Eight protons and nine neutrons in the 0g9/2 shell with a Gaussian force: bounds on the lowest I = 5/2, T = 1/2 level

Eight protons and nine neutrons occupy one j = 9/2 orbit, a finite basis of 20 states, as in the simplest model of ⁹⁷Cd on a ⁸⁰Zr core. In MeV,
H = −2 n₀ − 0.89 n₁ − 0.41 n₂ − 0.48 n₃ − 0.22 n₄ − 0.43 n₅ − 0.13 n₆ − 0.56 n₇ − 0.07 n₈ − 1.25 n₉,
where n_J counts the pairs of angular momentum J = 0, …, 9 (isospin 1 for even J, 0 for odd). The pair energies come, scaled and rounded, from an attraction ∝ exp(−r²/μ²) in even partial waves, and a repulsion half as strong in odd ones, with μ = 0.5 in units of the oscillator length. Bound E, the lowest of the two levels with total spin I = 5/2 and isospin T = 1/2.

Bounds are rounded outwards (lower ones down, upper ones up), and the certificate's collected terms down. Gaps and percentages come from the printed numbers.

⟨H⟩ depends only on the mean n_J ≥ 0, so minimizing it under any conditions that every state obeys bounds E from below. There are 17·16/2 = 136 pairs, so E ≥ 136·(−2) = −272. Written as a sum over pairs, T² fixes Y = n₀ + n₂ + n₄ + n₆ + n₈ at T(T + 1)/2 + 3·17·15/8 = 96. Likewise I² fixes X = 2 n₁ + 6 n₂ + 12 n₃ + 20 n₄ + 30 n₅ + 42 n₆ + 56 n₇ + 72 n₈ + 90 n₉ at I(I + 1) + 17·15·j(j + 1) = 35/4 + 25245/4 = 6320. These sum rules give −169.09, at n₀ = 524/9, n₈ = 340/9 and n₉ = 40.

The square of the rank-k multipole operator (k = 2, …, 9) can't be negative. Recoupled into pairs, it is G_k = 17 + 2 Σ R_k(J) n_J ≥ 0, with R_k(J) = −10(−1)^J{9/2 9/2 J; 9/2 9/2 k} (a 6j symbol). The isovector one (k ≥ 1) is G′_k = 51 + 2 (Σ_(J even) − 3 Σ_(J odd)) R_k(J) n_J ≥ 0. The three holes form pairs too. In a channel of w = 2J + 1 (singlet) or 3(2J + 1) (triplet) states, reordering the operators counts h_J = n_J + w(1 − 2·17/20) ≥ 0 of them, so n₀ ≥ 21/10, n₁ ≥ 21/10, n₂ ≥ 21/2, n₃ ≥ 49/10, n₄ ≥ 189/10, n₅ ≥ 77/10, n₆ ≥ 273/10, n₇ ≥ 21/2, n₈ ≥ 357/10 and n₉ ≥ 133/10. The SO(5) quasi-spin Casimir gives n₀ = [(17 − v)(9 − v)/4 + t(t + 1) − 3/4]/10 at seniority v and reduced isospin t. State counting allows (v, t) = (3, 1/2), so n₀ = 21/10.

Of these 28 inequalities the minimum violates 17. Each step imposes the violated one that raises the bound most. Only the closest runners-up are named, and bounds come from the unrounded minima.
1. Imposing n₀ ≤ 21/10 gives E ≥ −81.59, at n₀ = 21/10, n₂ ≈ 61.22, n₈ ≈ 32.68 and n₉ = 40. In its place, G₅ (which was −114) would give −102.53, G₉ (which was −99) would give −102.82 and G′₉ (which was −65) would give −106.73.
2. G′₁ = 51 − (198 n₀ − 570 n₁ + 174 n₂ − 450 n₃ + 118 n₄ − 234 n₅ + 30 n₆ + 78 n₇ − 90 n₈ + 486 n₉)/99 is −227 there. Imposing G′₁ ≥ 0 gives E ≥ −68.59, at n₀ = 21/10, n₁ ≈ 15.99, n₂ ≈ 39.90, n₈ ≈ 54.00 and n₉ ≈ 24.01. In its place, G₉ (which was −54) would give −70.85, n₇ ≥ 21/2 would give −72.51 and n₅ ≥ 77/10 would give −72.90.
3. G′₉ = 51 − (92378 n₀ + 226746 n₁ + 50388 n₂ + 81396 n₃ + 11628 n₄ + 11628 n₅ + 969 n₆ + 513 n₇ + 19 n₈ + 3 n₉)/46189 is −75 there. Imposing G′₉ ≥ 0 gives E ≥ −54.91, at n₀ = 21/10, n₂ ≈ 2.90, n₃ ≈ 18.04, n₄ ≈ 46.97, n₈ ≈ 44.04 and n₉ ≈ 21.96. In its place, G′₂ (which was −75) would give −62.62.
4. Imposing n₇ ≥ 21/2 gives E ≥ −52.73, at n₀ = 21/10, n₂ ≈ 13.20, n₃ ≈ 13.47, n₄ ≈ 33.89, n₇ = 21/2, n₈ ≈ 46.81 and n₉ ≈ 16.03. In its place, G′₈ (which was −40) would give −54.65.
5. Imposing n₁ ≥ 21/10 gives E ≥ −52.61, at n₀ = 21/10, n₁ = 21/10, n₂ ≈ 5.25, n₃ ≈ 11.10, n₄ ≈ 43.98, n₇ = 21/2, n₈ ≈ 44.67 and n₉ ≈ 16.30. In its place, G′₈ (which was −20) would give −52.62.
6. Imposing n₅ ≥ 77/10 gives E ≥ −52.51, at n₀ = 21/10, n₁ = 21/10, n₂ ≈ 16.27, n₃ ≈ 5.17, n₄ ≈ 30.00, n₅ = 77/10, n₇ = 21/2, n₈ ≈ 47.64 and n₉ ≈ 14.53. In its place, G′₈ (which was −13) would give −52.54.
7. G₃ = 17 − (6006 n₀ + 4550 n₁ + 2093 n₂ − 555 n₃ − 2429 n₄ − 2709 n₅ − 1120 n₆ + 1568 n₇ + 2940 n₈ − 1764 n₉)/3003 is −13.1 there. Imposing G₃ ≥ 0 gives E ≥ −52.38, at n₀ = 21/10, n₁ ≈ 4.34, n₂ ≈ 7.80, n₃ ≈ 2.65, n₄ ≈ 40.75, n₅ = 77/10, n₇ = 21/2, n₈ ≈ 45.36 and n₉ ≈ 14.81. In its place, G₉ (which was −5.4) would give −52.43.
8. Imposing n₃ ≥ 49/10 gives E ≥ −51.61, at n₀ = 21/10, n₁ ≈ 2.34, n₂ ≈ 9.45, n₃ = 49/10, n₄ ≈ 38.65, n₅ = 77/10, n₇ = 21/2, n₈ ≈ 45.80 and n₉ ≈ 14.56. In its place, G₈ (which was −14) would give −52.30.
9. Imposing n₆ ≥ 273/10 gives E ≥ −51.55, at n₀ = 21/10, n₁ ≈ 2.34, n₂ ≈ 13.85, n₃ = 49/10, n₄ ≈ 17.31, n₅ = 77/10, n₆ = 273/10, n₇ = 21/2, n₈ ≈ 35.44 and n₉ ≈ 14.56. In its place, G₄ (which was −42) would give −51.55.
10. Imposing n₈ ≥ 357/10 gives E ≥ −51.28, at n₀ = 21/10, n₁ ≈ 2.606, n₂ ≈ 13.177, n₃ = 49/10, n₄ ≈ 17.723, n₅ = 77/10, n₆ = 273/10, n₇ = 21/2, n₈ = 357/10 and n₉ ≈ 14.294. In its place, n₄ ≥ 189/10 would give −51.36.
11. Imposing n₄ ≥ 189/10 gives E ≥ −50.99, at n₀ = 21/10, n₁ ≈ 2.79, n₂ = 12, n₃ = 49/10, n₄ = 189/10, n₅ = 77/10, n₆ = 273/10, n₇ = 21/2, n₈ = 357/10 and n₉ ≈ 14.11. In its place, G₆ (which was −0.32) would give −51.24.
Now all 28 hold, and G′₁, G′₉, n₁ ≥ 21/10 and G₃ are no longer tight. For a certificate, subtract the conditions with rounded multipliers, collect terms, and give all 136 pairs the lowest coefficient:
H ≥ H − 1.615 (21/10 − n₀) − 0.5509 h₇ − 0.5745 h₅ − 0.4509 h₃ − 0.4273 h₆ − 0.61 h₈ − 0.2473 h₄ − 0.4964 (Y − 96) + 0.004091 (X − 6320)
≥ 68.94155 − 0.88140 n₀ − 0.88182 n₁ − 0.88186 n₂ − 0.88181 n₃ − 0.88188 n₄ − 0.88177 n₅ − 0.88188 n₆ − 0.88181 n₇ − 0.88185 n₈ − 0.88181 n₉
≥ 68.94155 − 136·0.88188 ≥ −51.00. The unrounded certificate, which isn't printed, proves the stronger −50.99.
Leaving out one group at a time, the linear program falls to −53.30 without seniority and to −52.67 without the hole pairs, and can spare the G′_k, the even-rank G_k or the odd-rank G_k.

Trial states in this sector bound E from above. The best I = 5/2, T = 1/2 vector in 32 determinants (40 ms), with n_J ≈ 2.10, 2.10, 11.46, 5.21, 19.35, 7.94, 27.39, 11.46, 35.70, 13.30, gives E ≤ −50.03. (A state of greatest G₂ does as well, to two decimals.) The best vector's excess of 0.97 MeV over −51.00 comes from the certificate's terms (multiplier times value in the unrounded state), led by 0.5509·0.958 for h₇ (54%), 0.4509·0.305 for h₃ (14%), 0.5745·0.236 for h₅ (14%), 0.2473·0.449 for h₄ (11%) and 0.4273·0.0913 for h₆ (4%). The other 3% is rounding and smaller terms.

For O of the form a†a†a† (T1) or a†a†a (T2), the three-body terms of O†O + OO† ≥ 0 cancel, which leaves 49 matrix conditions on the n_J, of size ≤ 10. Step 11 satisfies them all, so they gain nothing.
conditions | E ≥ | gap | time
sum rules | −169.09 | 6169% | <1 ms
linear program | −50.99 | 50% | 2 ms
+ T1 | −50.99 | 50% | 20 ms
+ T2 | −50.99 | 50% | 60 ms
Gaps to the upper bound are shares of the 1.93 MeV spread of the pair energies. So −50.99 ≤ E ≤ −50.03 MeV, with the lower bound from the unrounded certificate.

Nearby spins have these numbers of levels, two lower bounds and upper bound.
I | levels | linear program | + T1, T2 | E ≤
1/2 | 1 | −50.96 | −50.96 | −49.72
3/2 | 1 | −50.97 | −50.97 | −49.68
5/2 | 2 | −50.99 | −50.99 | −50.03
7/2 | 3 | −51.02 | −51.02 | −50.13
9/2 | 3 | −52.83 | −52.83 | −52.33
11/2 | 3 | −51.10 | −51.10 | −50.84
13/2 | 3 | −51.16 | −51.16 | −50.66
15/2 | 2 | −51.20 | −51.14 | −50.52
The lowest T = 1/2 level lies at or below −52.33. Run on all 13 possible spins, listed or not, the linear program proves that it has I = 9/2, the least bound among the rest being −51.20 at I = 15/2.